Ground-state energy of a 3:1 mixture of parallel dipoles with Z = 1 and 26 in 2 dimensions

Classical parallel dipoles of the species P and Q, with moments Z = 1 and 26, fill a plane in the proportions 3:1. The pair energy is Z_i Z_j/r³. The dipoles are normal to the plane, and there is one per unit area on average. Bound E₀, the infimum of the energy per formula unit P₃Q over all periodic arrangements, with any cell.

Bounds are rounded outwards (lower ones down, upper ones up). Gaps and other differences come from the printed bounds.

Write 1/r³ = (2/√π) ∫ √τ exp(−τr²) dτ. Each Gaussian is nonnegative and so is its transform, so it contributes at least the larger of 0 and ½[(841/4)π/τ − 679], from the mean density and ΣZ² = 679. They cross at τ = (841/2716)π. Integrating gives Onsager's smearing bound, E₀ ≥ (4π/3) × 679 × (841/2716)^(3/2) ≥ 490.0.

A crystal with the energy ε per particle at density 1 has ερ^(3/2) at density ρ. Coexisting crystals at equal pressure then have the mean energy ⟨ε^(2/5)⟩^(5/2), so the table gives ε^(2/5). It has the pure crystals and the best compounds tried (overall or for this composition), whose free parameters are tuned within a range.
formula | structure type | if unmixed | change | value, at most
P | triangular | – | – | 1.816362
Q | triangular | – | – | 24.613934
PQ | checkerboard | 13.215148 | −0.15 | 13.060725
P₂Q | centred honeycomb | 9.415553 | −0.21 | 9.201413
P₂Q | double rows (b/a = 2) | 9.415553 | −0.21 | 9.203877
P₃Q | centred kagome | 7.515755 | −0.16 | 7.358213
P₄Q | squares in squares | 6.375876 | −0.22 | 6.158724
P₆Q | triangles in triangles | 5.073158 | −0.22 | 4.851673
The lowest combination with the right composition is (3/4) P₂Q + (1/4) P₆Q, with E ≤ 575.62. Here P₂Q is p6mm with a = 2.090, Q at (0, 0), P at (1/3, 2/3). Here P₆Q is p6mm with a = 2.318, Q at (0, 0), P at (0.423, 0.846).

More generally, replace each pair energy by a smooth h_ij(r) that is no larger. If the matrix of Fourier transforms ĥ_ij(k) is positive semidefinite, the sum of h over all pairs and self-pairs is a sum of squares over k, so keeping k = 0 alone gives E₀ ≥ [Σ n_i n_j ĥ_ij(0)/4 − Σ n_i h_ii(0)]/2, where n = 3, 1. A semidefinite program takes h_ij as a Gaussian-smoothed pair energy plus a polynomial in r² times a Gaussian, and interval arithmetic verifies it. Its dual is the relaxed optimum, a set of neighbour shells (uncertified, and counted only above 0.02 neighbours) that no crystal need have. The table has the nearest shell of each kind of pair. Gaps are relative to the size of the upper bound.
method | P around P | Q around P | Q around Q | lower bound | gap | seconds (per Gaussian width)
Gaussians | – | – | – | 490.0 | 15% | –
degree 3 | 1.54 at 0.71 | 3.37 at 1.27 | – | 569.83 | 1.0% | 0.5
degree 7 | 1.48 at 0.72 | 2.89 at 1.23 | 4.65 at 2.09 | 572.19 | 0.60% | 0.8
degree 15 | 1.68 at 0.74 | 2.77 at 1.22 | 3.37 at 2.05 | 572.64 | 0.52% | 1.9
degree 25 | 1.68 at 0.74 | 2.77 at 1.22 | 3.31 at 2.05 | 572.65 | 0.52% | 4.5
So 572.65 ≤ E₀ ≤ 575.62. For comparison, P₂Q has 3 P around P at 1.21, 3 Q around P at 1.21 and 6 Q around Q at 2.09; P₆Q has 3 P around P at 0.62, 2 Q around P at 1.20 and 6 Q around Q at 2.32.

Do the species mix? For one species with Z = 1 at density 1, the same method proves an energy ε of at least 4.4463725 per particle. By scaling, a fully separated state, whatever its crystals, has E ≥ 4[Σ n (Z²ε)^(2/5)/4]^(5/2) ≥ 619.42, and the pure crystals above give E ≤ 619.43. The combination above is lower, so mixing saves between 43.8 and 46.78 per formula unit.